Building the Kantorovich potential of four electrons on 9 sites of a square lattice

A finite lattice model has four electrons, at most one per site. The sites are A (0,0), B (0,1), C (1,1), D (0,2), E (1,2), F (2,2), G (1,3), H (0,4), J (1,4):

  A
  B C
  D E F
    G
  H J

The softened Coulomb pair energy 120/√(r² + 2) is rounded to w = 69, 60, 49, 45, 38, 36, 35, 28, 28 at squared distances r² = 1, 2, 4, 5, 8, 9, 10, 16, 17. The mean occupations are ρ = A 0.4, B 0.4, C 0.3, D 0.6, E 0.9, F 0.3, G 0.55, H 0.3, J 0.25. A plan is a mixture of configurations (lists of occupied sites) with these means, and V is the least mean repulsion of any plan. No quantum state with these occupations has less.

The pair energies are
   B  C  D  E  F  G  H  J
A 69 60 49 45 38 35 28 28
B    69 69 60 45 45 36 35
C       60 69 60 49 35 36
D          69 49 60 49 45
E             69 69 45 49
F                60 38 45
G                   60 69
H                      69

Given any potential u on the sites, call a configuration's repulsion minus its sum of u its net energy. If c is the lowest of the 126 net energies, averaging gives V ≥ c + Σ u_i ρ_i. Start from the Hartree potential Σ_{j≠i} w_ij ρ_j, rounded: u = A 162, B 202, C 214, D 201, E 189, F 198, G 198, H 168, J 179. The lowest is BCFJ, with c = 290 − 202 − 214 − 198 − 179 = −503, so V ≥ −503 + 763.95 = 260.95.

If every lowest configuration has at most k electrons in a set S, but ρ(S) > k, raising u on S by δ gains δ(ρ(S) − k), until a fuller configuration ties. Each step scans many sets for an S with a large gain. It lists the configurations that are lowest, then one that ties with them soonest and its present net energy. A site written twice counts double, and is raised by 2δ.
1. S = E has ρ = 0.9 but gets none from BCFJ. BCEJ has 1 there, at 318 − 202 − 214 − 189 − 179 = −466, so δ = 37. Now u = (162, 202, 214, 201, 226, 198, 198, 168, 179), c = −503, V ≥ 294.25.
2. S = ABDEG has ρ = 2.85 but gets at most 2 from BCEJ, BCFJ. ABEG has 4 there, at 323 − 162 − 202 − 226 − 198 = −465, so δ = 38/2 = 19. Now u = (181, 221, 214, 220, 245, 198, 217, 168, 179), c = −541, V ≥ 310.4.
3. S = CDFG has ρ = 1.75 but gets 1 from ABEG, BCEJ. ADEG has 2 there, at 327 − 181 − 220 − 245 − 217 = −536, so δ = 5. Now u = (181, 221, 219, 225, 245, 203, 222, 168, 179), c = −546, V ≥ 314.15.
4. S = CDH has ρ = 1.2 but gets at most 1 from ABEG, ADEG, BCEG, BCEJ. CDEJ has 2 there, at 328 − 219 − 225 − 245 − 179 = −540, so δ = 6. Now u = (181, 221, 225, 231, 245, 203, 222, 174, 179), c = −552, V ≥ 315.35.
5. S = FGHJ has ρ = 1.4 but gets 1 from ADEG, BCEG, BCEJ, CDEJ. BEFH has 2 there, at 293 − 221 − 245 − 203 − 174 = −550, so δ = 2. Now u = (181, 221, 225, 231, 245, 205, 224, 176, 181), c = −554, V ≥ 316.15.
6. S = GHJ has ρ = 1.1 but gets 1 from ADEG, BCEG, BCEJ, BEFH, CDEJ. BCGH has 2 there, at 294 − 221 − 225 − 224 − 176 = −552, so δ = 2. Now u = (181, 221, 225, 231, 245, 205, 226, 178, 183), c = −556, V ≥ 316.35.
7. S = FGJ has ρ = 1.1 but gets 1 from ADEG, BCEG, BCEJ, BCGH, BEFH, CDEJ. BDFG has 2 there, at 328 − 221 − 231 − 205 − 226 = −555, so δ = 1. Now u = (181, 221, 225, 231, 245, 206, 227, 178, 184), c = −557, V ≥ 316.45.
8. S = ACEFFGGHJJ has ρ = 4.1 but gets 4 from ADEG, BCEG, BCEJ, BCGH, BDFG, BEFH, CDEJ. ADFG has 5 there, at 291 − 181 − 231 − 206 − 227 = −554, so δ = 3. Now u = (184, 221, 228, 231, 248, 212, 233, 181, 190), c = −569, V ≥ 316.75.

No set is short now, yet the lowest configurations still can't be mixed into ρ. Maximizing over all potentials at once, a linear program, gives u = (182, 219, 227, 230, 248, 212, 234, 181, 190), c = −567 and V ≥ 316.8. Its lowest configurations do yield a plan, which attains that bound:
probability | configuration | repulsion | sum of u
0.35 | ADEG | 49 + 45 + 35 + 69 + 60 + 69 = 327 | 894
0.25 | BEFH | 60 + 45 + 36 + 69 + 45 + 38 = 293 | 860
0.2 | CDEJ | 60 + 69 + 36 + 69 + 45 + 49 = 328 | 895
0.05 | ADFG | 49 + 38 + 35 + 49 + 60 + 60 = 291 | 858
0.05 | BCEG | 69 + 60 + 45 + 69 + 49 + 69 = 361 | 928
0.05 | BCGJ | 69 + 45 + 35 + 49 + 36 + 69 = 303 | 870
0.05 | BEGH | 60 + 45 + 36 + 69 + 45 + 60 = 315 | 882
Hence V = 0.35·327 + 0.25·293 + 0.2·328 + 0.05·291 + 0.05·361 + 0.05·303 + 0.05·315 = 316.8, which is 64.81 below the mean field, Σ_{i<j} w_ij ρ_i ρ_j ≈ 381.61. Relative to that 64.81, the gap was 86% initially, 9.9% after step 2, 2.2% after step 4, 0.69% after step 6 and 0.077% after step 8.

Other starting points would have given:
trial potential | u, rounded | lowest | V ≥ | gap
zero | 0, 0, 0, 0, 0, 0, 0, 0, 0 | AFHJ | 246 | 109%
the Fermi–Amaldi potential, 3/4 of Σ_{j≠i} w_ij ρ_j | 121, 151, 161, 151, 141, 149, 149, 126, 134 | BCFJ | 267.55 | 76%
the potential of ρ less the one unit of charge nearest the site (its own first) | 122, 160, 166, 173, 182, 150, 167, 123, 128 | BDFJ | 312.95 | 5.9%